A renormalized lower bound for the spin-1 XYZ chain with a Dzyaloshinskii–Moriya term

Each site n ∈ ℤ has a spin Sₙ of length 1 (ħ = 1), and

H = Σₙ [−SˣₙSˣₙ₊₁ − 0.5 SʸₙSʸₙ₊₁ − 0.8 SᶻₙSᶻₙ₊₁ + 0.25 (SᶻₙSˣₙ₊₁ − SˣₙSᶻₙ₊₁)].

Bound the ground-state energy per site, e, by consistent marginals that a matrix-product tensor compresses.

Bounds are rounded outwards (lower ones down, upper ones up). Gaps come from the printed numbers.

Take the matrix-product state with A(+) = [[−11, −4], [−4, −5]], A(0) = [[15, 0], [0, 4]] and A(−) = [[−11, 4], [4, −5]]. On the entries 11, 12, 22 of a symmetric M, its transfer map M → ΣAMAᵀ is [[467, 0, 32], [0, 202, 0], [32, 0, 66]], with leading eigenvalue 469.54. Contracting with the fixed point [[0.927, 0], [0, 0.073]] (shown rounded) on both sides gives ⟨SˣₙSˣₙ₊₁⟩ = 0.9818, ⟨SʸₙSʸₙ₊₁⟩ = −0.0622, ⟨SᶻₙSᶻₙ₊₁⟩ = 0.0749 and ⟨SᶻₙSˣₙ₊₁ − SˣₙSᶻₙ₊₁⟩ = 0.0000, so e ≤ −1.0106. Bond dimension χ = 16 gives e ≤ −1.0109. The best product state found has −1.0000, which puts the correlation energy at about 0.0109. Gaps to −1.0109, in brackets below, are fractions of that.

Minimizing the energy over density matrices of a window whose left and right marginals agree gives e ≥ −1.095 on 2 sites (772%), −1.025 on 3 (129%), −1.0148 on 4 (36%) and −1.0123 on 5 (13%), the last in 7 s.

Beyond four sites, keep only ω = (1⊗W⊗1)ρ(1⊗W⊗1)ᵀ, of side 9χ², where W sends the inner spins to the product of their matrices: ++ → [[137, 64], [64, 41]], +0 → [[−165, −16], [−60, −20]], +− → [[105, −24], [24, 9]], 0+ → [[−165, −60], [−16, −20]], 00 → [[225, 0], [0, 16]], 0− → [[−165, 60], [16, −20]], −+ → [[105, 24], [−24, 9]], −0 → [[−165, 16], [60, −20]], −− → [[137, −64], [−64, 41]], and so on. If R and L multiply in one more spin's matrix on the right and on the left, the next length's ω′ ⪰ 0 has tr_right ω′ = (1⊗R)ω(1⊗R)ᵀ and tr_left ω′ = (L⊗1)ω(L⊗1)ᵀ. The true state meets all these conditions whatever the tensor, so each entry below is a lower bound on e. A column ends when it stalls, closes the gap or grows costly.

sites | side of ρ | the tensor above | a χ = 3 tensor with energy −1.0109
6 | 729 | −1.0135 (24%), 0.3 s | −1.0121 (11%), 2 s
8 | 6561 | −1.0135 (24%), 0.4 s | −1.0121 (11%), 4 s

Compression leaves a gap of 0.0012 at best in this table, 1.2 times smaller than the 0.0014 of five full sites. A random χ = 2 tensor gives −1.0129 (18%) on 12 sites. Altogether −1.0121 ≤ e ≤ −1.0109. The lower bound comes from the table's entry for 8 sites and χ = 3, and the upper from the state with χ = 16, by separate certificates that are not printed.

uncertified mean | optimum on 8 sites, χ = 3 | a trial state of large χ
SˣₙSˣₙ₊₁ | 0.9716 | 0.9777
SʸₙSʸₙ₊₁ | −0.0662 | −0.0658
SᶻₙSᶻₙ₊₁ | 0.0919 | 0.0826
SᶻₙSˣₙ₊₁ − SˣₙSᶻₙ₊₁ | −0.0002 | −0.0001